The best shape of cluster for the site-dependent Hubbard model on the square-kagome lattice at n = 1/2

Spin-½ electrons move on an infinite two-dimensional lattice with sites A, B, C, D, E and F in each cell. Each cell's bonds, with the far end's cell offset in brackets, are of two types:
  α: A–B, A–C, B–D, C–D
  β: A–E, A–F, B–E, C–F, E–C(1,0), E–D(1,0), F–B(0,1), F–D(0,1)
Each site has four bonds.

  H = −Σ_bonds t T_ij + Σ_sites U d_i,

with T_ij = Σ_σ (c†_iσ c_jσ + h.c.), n_i = n_i↑ + n_i↓ and d_i = n_i↑ n_i↓. Here t = 1; U = 8 on A, B, C and D; U = 0 on E and F. There are n = 1/2 electrons per site, or 3 per cell, and e is the ground-state energy per site.

Which of these clusters of six sites gives the highest lower bound on e? Sites are named by position, so B10 is site B of cell (1,0).
  (a) A00 E00 A10 C10 E10 C20
  (b) A00 E00 F00 A01 B01 F01
  (c) A00 E00 A10 B10 C10 E10
  (d) A00 E00 A10 C10 D10 E10
  (e) A00 B00 D00 F00 B01 D01
  (f) A00 B00 D00 E00 F00 B01
  (g) E01 F10 A11 B11 D11 E11
  (h) E00 A10 B10 C10 D10 E10
  (i) A00 B00 C00 D00 E00 F00

Bounds are rounded outwards (lower ones down, upper ones up), and a tiny safety margin can shift even round values. Gaps come from the printed numbers.

Averaging a ground state over the lattice's symmetries keeps its energy and gives equivalent terms equal means. The equivalent sites are A ~ B ~ C ~ D and E ~ F. So if a cluster operator h has the same total coefficient, for each type of term, as one cell of H − μ Σ n_i, then 6e − 3μ = ⟨h⟩, which is at least the lowest level λ of h over all sectors of particle number and Sᶻ. Each bound has its own best μ, and a cluster's means refer to a mixture of the lowest states of h with the right density. A cell has four α bonds and eight β bonds, so with the sites numbered as listed, equal weights are:
cluster | bonds | shape | weight of a bond (α, β) | of a site (A, E)
(a) | α 34, β 12 24 35 56 | path | 4, 2 | 1, 1
(b) | α 45, β 12 13 35 46 | path | 4, 2 | 4/3, 2/3
(c) | α 34 35, β 12 25 36 46 | triangle, three dangling sites | 2, 2 | 1, 1
(d) | α 34 45, β 12 24 25 36 | triangle, three dangling sites | 2, 2 | 1, 1
(e) | α 12 23 56, β 14 45 46 | triangle, three dangling sites | 4/3, 8/3 | 4/5, 2
(f) | α 12 23, β 14 15 24 56 | triangle, three dangling sites | 2, 2 | 1, 1
(g) | α 34 45, β 15 24 25 36 46 | two triangles, one dangling site | 2, 8/5 | 4/3, 2/3
(h) | α 23 24 35 45, β 14 15 26 36 | two triangles, 4-ring | 1, 2 | 1, 1
(i) | α 12 13 24 34, β 15 16 25 36 | two triangles, 4-ring | 1, 2 | 1, 1

Upper bounds come from trial states. Uncorrelated sites, filled at random so as to minimize just the on-site terms, have energy 0. A Hartree–Fock state with no appreciable local spins and about equal densities on equivalent sites gives e ≤ −1.1960. Separate strips holding 11/12 of the bonds, in matrix-product states of bond dimension 120, give e ≤ −1.1923. A gap is the distance from a lower bound to −1.1960, relative to the energy 1.1960 gained over the uncorrelated sites.

Each bound is at its best μ. N lists the particle numbers in one optimal mixture, with uncertified probabilities.
cluster | equal weights | optimized weights | gap | N | seconds
(a) | −1.7863 | −1.6879 | 41% | 3 | 0.4
(b) | −1.7240 | −1.6818 | 41% | 3 (0.87), 4 (0.13) | 0.6
(c) | −1.7551 | −1.6728 | 40% | 3 | 0.5
(d) | −1.7689 | −1.6438 | 37% | 3 | 0.8
(e) | −1.7897 | −1.6830 | 41% | 2 (0.29), 3 (0.71) | 0.5
(f) | −1.7386 | −1.6072 | 34% | 2 (0.02), 3 (0.96), 4 (0.02) | 0.7
(g) | −1.6122 | −1.5333 | 28% | 3 (0.93), 4 (0.07) | 0.7
(h) | −1.6654 | −1.5459 | 29% | 3 | 0.3
(i) | −1.6251 | −1.4893 | 25% | 3 | 0.5

Cluster (i) is best after optimization, while with equal weights (g) is best. Reweighting helps (i) most, by 0.1358.

The weights of (a), at μ = −2.19, round to
  h = −4 T_34 − 2.01(T_12 + T_56)/2 − 5.99(T_24 + T_35)/2 + 1.62(d_1 + d_6)/2 + 30.38(d_3 + d_4)/2 + 1.29(n_1 + n_6)/2 + 7.47(n_3 + n_4)/2 + 4.38(n_2 + n_5)/2.
With 0, 1, 2, … electrons the lowest levels are about 0.00, −2.38, −3.50, −3.557, −3.50, −2.42, −1.01, 1.21, 3.52, 8.93, 15.97, 34.93, 58.28. The proved minimum gives e ≥ [−3.5570 − 2.19 × 3]/6 ≥ −1.6879.

The weights of (g), at μ = −1.19, round to
  h = −1.48 T_34 − 2.52 T_45 − 2.48 T_15 − 2.05 T_24 − 1.18 T_25 + 0.22 T_36 − 2.51 T_46 + 0.91 d_3 + 18.86 d_4 + 12.23 d_5 + 0.06 n_3 + 2.61 n_4 + 2.09 n_5 + 1.26 n_1 + 0.64 n_2 + 0.48 n_6.
The levels are about 0.00, −3.31, −5.51, −5.630, −5.626, −5.57, −5.02, −4.21, −3.34, 1.51, 7.93, 23.52, 46.28. The proved minimum gives e ≥ [−5.6300 − 1.19 × 3]/6 ≥ −1.5334. A separate certificate, not shown, has less rounded coefficients, and its own minimum over all particle numbers gives −1.5333.

For (i), at μ = −1.27, h is the sum over rows of the coefficient times the average of the operators.
operators | equal share | mean at equal shares (uncertified) | optimized coefficient, rounded
T_ij on α bonds, total −4:
  T_12, T_13 | 1/2 | 0.67 | −1.72
  T_24, T_34 | 1/2 | 0.26 | −2.28
T_ij on β bonds, total −8:
  T_15, T_16 | 1/2 | 0.95 | −5.42
  T_25, T_36 | 1/2 | 1.14 | −2.58
d_i on A, B, C and D, total 32:
  d_1 | 1/4 | 0.03 | 18.24
  d_2, d_3 | 1/2 | 0.01 | 11.33
  d_4 | 1/4 | 0.0002 | 2.43
n_i on A, B, C and D, total 5.08:
  n_1 | 1/4 | 0.52 | 2.94
  n_2, n_3 | 1/2 | 0.47 | 1.67
  n_4 | 1/4 | 0.07 | 0.47
The terms that leave no choice add 2.54(n_5 + n_6)/2.
The levels are about 0.00, −2.88, −5.113, −5.126, −5.121, −4.71, −3.60, −0.56, 3.60, 10.43, 17.46, 25.29, 47.24. The proved minimum gives e ≥ [−5.1261 − 1.27 × 3]/6 ≥ −1.4894. A separate certificate with less rounded coefficients gives −1.4893. Equal weights let ⟨n_1⟩ exceed ⟨n_4⟩ by 0.45, and the optimum brings both to about 0.43.

The gap 0.2933 of (i) splits among the terms of H by the difference of their uncertified means:
term | coefficient per site | mean in the bound | in the best trial state | part of the gap
T_ij on α bonds | −2/3 | 0.54241 | 0.48121 | 0.0408
T_ij on β bonds | −4/3 | 0.89572 | 0.77976 | 0.1546
d_i on A, B, C and D | 16/3 | 0.01249 | 0.03082 | 0.0978
These approximate parts add up to 0.2932.

Two shapes can share H, each adding its own λ. Pairing (i) with (a), (b), (c), (d), (e), (f), (g) or (h) gains nothing at this precision.

Result: −1.4893 ≤ e ≤ −1.1960, a gap of 25%. The lower bound comes from the separate certificate for cluster (i).

With U set to zero, the optimized bounds become (a) −1.8574, (b) −1.8637, (c) −1.8292, (d) −1.7790, (e) −1.8123, (f) −1.7767, (g) −1.7273, (h) −1.6667 and (i) −1.6304, so the lead is unchanged.